Dicke model of 2 qubits with a direct dipole coupling

N = 2 qubits with Pauli matrices X, Y, Z couple to an untruncated mode through q = a + a† and y = ΣXᵢ/√N. In units of a's quantum,
H = a†a + ΣZᵢ + 0.5qy − 0.25y².
Enclose the ground energy E over all spin sectors, and ⟨q²⟩.

Bounds and percentage ranges are rounded outwards (lower ends down, upper ends up), and product states' energies are rounded up. Gaps and percentage errors come from the printed numbers.

With |A|² = A†A, a†a = |a − a†|²/4 + q²/4 − 1/2, so the commuting coordinates x = (q, y) have the potential xᵀKx/4, with K = [1, 1; 1, −1]. The qubits' splitting is Δ = 2. If their total spin were an oscillator (Holstein–Primakoff), the squared frequencies would be the eigenvalues of diag(1, 2)(K + diag(0, 2)), so z² − 3z = 0 and z ≈ 0, 3.00. The unrounded roots estimate E as (Σ√z − 3)/2 − 2 ≈ −2.6340. A product state with ⟨X⟩ = 0, and each mode in its best Gaussian state, gives E ≤ −2.2500. Ritz's method on 243 permutation-symmetric states about it gives E ≤ −2.3803, a gain of C ≈ 0.130.

From below, subtract |A|²/4 for one operator A on each mode and each qubit, as if the ground state were a Gaussian in x.
For a: A = (a − a†) + 0.86q + 0.41y. Its commutator leaves (0.86 − 1)/2 = −0.07.
For a qubit: A = −icY + 1.67(X − y/√2) + (0.51q + 1.27y)/√2. Its own X has the weight 1.67 + (1.27 − 1.67)/2 = 1.47, so c = 2/1.47 ≈ 1.3605 makes the commutator supply Z. In the sum over the group, Σ(X − y/√N)² = N − y² and its cross terms cancel, so the group costs 2(c² + 1.67²)/4 ≤ 2.32.
Let W's rows be the linear forms in x that end each A. What is left of K is
K + diag(0, 1.67²) − WᵀW = [0.0003, −0.0003; −0.0003, 0.0079].
That is positive semidefinite, with the nonzero pivots 3.0e-4, 0.0076, so E ≥ −0.07 − 2.32 = −2.39.

With more digits, and with parts of W left out:
restriction | lower bound | gap/C | time
no x in the mode's A (adiabatic) | −2.766 | 3.0 | 20 ms
W diagonal | −2.916 | 4.1 | 20 ms
no q in the qubits' A | −2.562 | 1.4 | 20 ms
no y in the mode's A | −2.447 | 0.51 | 10 ms
no restriction | −2.3874 | 0.055 | 10 ms
The oscillator estimate is too low by 189% to 196% of C.

Re-optimized squares give H + 0.05q² ≥ −2.3215 and H − 0.05q² ≥ −2.4689. Subtracting E ≤ −2.3803 and dividing shows 1.176 ≤ ⟨q²⟩ ≤ 1.772 in the ground state, where a's vacuum has 1.

With one thing changed, and C taken afresh in each row:
change | product state's ⟨X⟩ | its energy | oscillator estimate | E | gap/C
mode–qubit couplings × 0.25 | 0 | −2.250000 | −2.302230 | [−2.272037, −2.271959] | 0.0036
× 0.5 | 0 | −2.25000 | −2.33279 | [−2.29221, −2.29169] | 0.012
× 0.75 | 0 | −2.2500 | −2.3965 | [−2.3287, −2.3266] | 0.027
× 1.5 | 0.686 | −2.352 | unstable | [−2.637, −2.578] | 0.26
× 2 | 0.896 | −2.944 | unstable | [−3.220, −3.040] | 1.9
each N × 4 | 0 | −8.250 | −8.634 | [−8.470, −8.456] | 0.068
each N × 20 | 0 | −40.250 | −40.634 | [−40.539, −40.522] | 0.063